Three qubits on a chain with Heisenberg exchange, and one mode with longitudinal coupling

With Pauli matrices X, Y, Z and an untruncated oscillator a, in units of a's quantum,
H = Z₁ + Z₂ + Z₃ + 0.5(X₁X₂ + Y₁Y₂ + Z₁Z₂ + X₂X₃ + Y₂Y₃ + Z₂Z₃) + a†a + 0.8(Z₁ − Z₂ + Z₃)(a + a†).
Bound the ground energy E from below, by sums of squares and by constraints on the ground state's moments.

Bounds are rounded outwards (lower ones down, upper ones up). Gaps and percentages come from the printed numbers.

H is real and commutes with Z₁Z₂Z₃ and the relabelling (3 → 1, 1 → 3). A Ritz state with up to 25 quanta gives E ≤ −7.88677530, which is S ≈ 4.89 below the uncoupled level at −3.000. Dropping the square A†A with A = 0.8(Z₁ − Z₂ + Z₃) + a leaves −1.92 + Z₁ + Z₂ + Z₃ + 0.5(X₁X₂ + Y₁Y₂ + X₂X₃ + Y₂Y₃) + 1.78(Z₁Z₂ + Z₂Z₃) − 1.28Z₁Z₃, so E ≥ −8.0710, a gap of 0.038 S.

Any other squares A†A may be dropped too, if what remains acts on the qubits alone. Letting A combine a, a† and qubit operators of the same symmetry gives −7.8930, closing 97% of that gap. Further terms in A, the best pair first, with the runners-up in brackets:
Z₁Z₃a and Z₁Z₃a†: −7.8867830, 99.996% closed (in their place, the pair with Z₂a would reach about −7.8867830 and that with X₁X₃a −7.8928650).

Pruned and rounded, such a certificate is H = R + Σ Qᵢⱼvᵢ†vⱼ, with Q positive semidefinite and given by its lower triangle:
v = (Z₁ + Z₃, Z₂, i(Y₁X₂ + X₂Y₃), Y₁Y₂Z₃ + Z₁Y₂Y₃, a, a†),
Q = [0.645; −0.647, 0.656; 0.187, −0.237, 0.679; 0.042, −0.092, 0.645, 0.646; 0.784, −0.778, 0.09, −0.088, 0.987; 0.016, −0.022, 0.09, 0.088, 0, 0.013].
Expanding reproduces H's terms with oscillators, here up to adjoints and relabelling:
Z₁a: 0.784 + 0.016 = 0.8
Z₂a: −0.778 − 0.022 = −0.8
a†a: 0.987 + 0.013 = 1
iY₁X₂a: −0.09 + 0.09 = 0
Y₁Y₂Z₃a: −0.088 + 0.088 = 0
What remains is R = −4.609 + Z₁ + Z₂ + Z₃ + 0.126(X₁X₂ + X₂X₃) − 0.058(Y₁Y₂ + Y₂Y₃) + 0.504(Z₁Z₂ + Z₂Z₃) − 1.292X₁X₃ − 1.358Y₁Y₃ − 1.29Z₁Z₃, whose lowest eigenvalue gives E ≥ −7.918. This short version closes 83% of the first gap.

Allowing every A that is linear in the oscillator is the same as minimizing ⟨H⟩ over moments of degree 2 with all ⟨A†A⟩ ≥ 0, and gives −7.88677595. An eigenstate also has ⟨[H, O]⟩ = 0.
A ground state has ⟨O†[H, O]⟩ ≥ 0 as well, since O cannot lower its energy. One case limits the fourth moment:
O = a²: ⟨1.6(Z₁a†²a − Z₂a†²a + Z₃a†²a) + 2a†²a²⟩ ≤ 0.

In the table O runs over the products whose commutator fits the degree, and ⟨Oᵢ†[H, Oⱼ]⟩ is a positive matrix. A row keeps the bound from a subset of its constraints if that came out higher.
constraints | moments | lower bound | gap/S | time
degree 2: squares | 67 | −7.88677595 | 1.3e-7 | 20 ms
and [H, O] | 67 | −7.88677544 | 2.9e-8 | 20 ms
and O†[H, O] | 67 | −7.88677544* | 2.9e-8 | 0.1 s
degree 4: squares alone | 161 | −7.88677594 | 1.3e-7 | 70 ms
and O†[H, O] for O = a² | 161 | −7.88677541 | 2.2e-8 | 0.1 s
and [H, O] | 161 | −7.88677536 | 1.2e-8 | 0.1 s
and O†[H, O] | 161 | −7.88677536* | 1.2e-8 | 2 s
*Proved, but the solver was too inaccurate to tell whether these constraints give more.
Squares of degree 4 alone gain nothing beyond numerical accuracy, as their quartic terms cannot cancel. The solver's residuals are bounded with the ground state's ‖aᵏψ‖ ≤ 2.4ᵏ, which follows from taking those powers for O. Maximizing ⟨H⟩ under the last row's constraints gives E ≤ −5.88 with no trial state.

With ⟨H⟩ held below the Ritz bound, the sixth row encloses these moments of the equal mixture of ground states:
moment | first row's optimum (uncertified) | proved
⟨Z₁⟩ | −0.992 | [−0.9917, −0.9916]
⟨Z₂⟩ | 0.983 | [0.9832, 0.9833]
⟨X₁X₂⟩ | −0.126 | [−0.1264, −0.1263]
⟨Y₁Y₂⟩ | −0.126 | [−0.1264, −0.1263]
⟨Z₁Z₂⟩ | −0.992 | [−0.9917, −0.9916]
⟨Z₁a⟩ | −2.355 | [−2.3550, −2.3549]
⟨Z₂a⟩ | 2.337 | [2.3367, 2.3368]
⟨a²⟩ | 5.637 | [5.6373, 5.6374]
⟨a†a⟩ | 5.632 | [5.6321, 5.6323]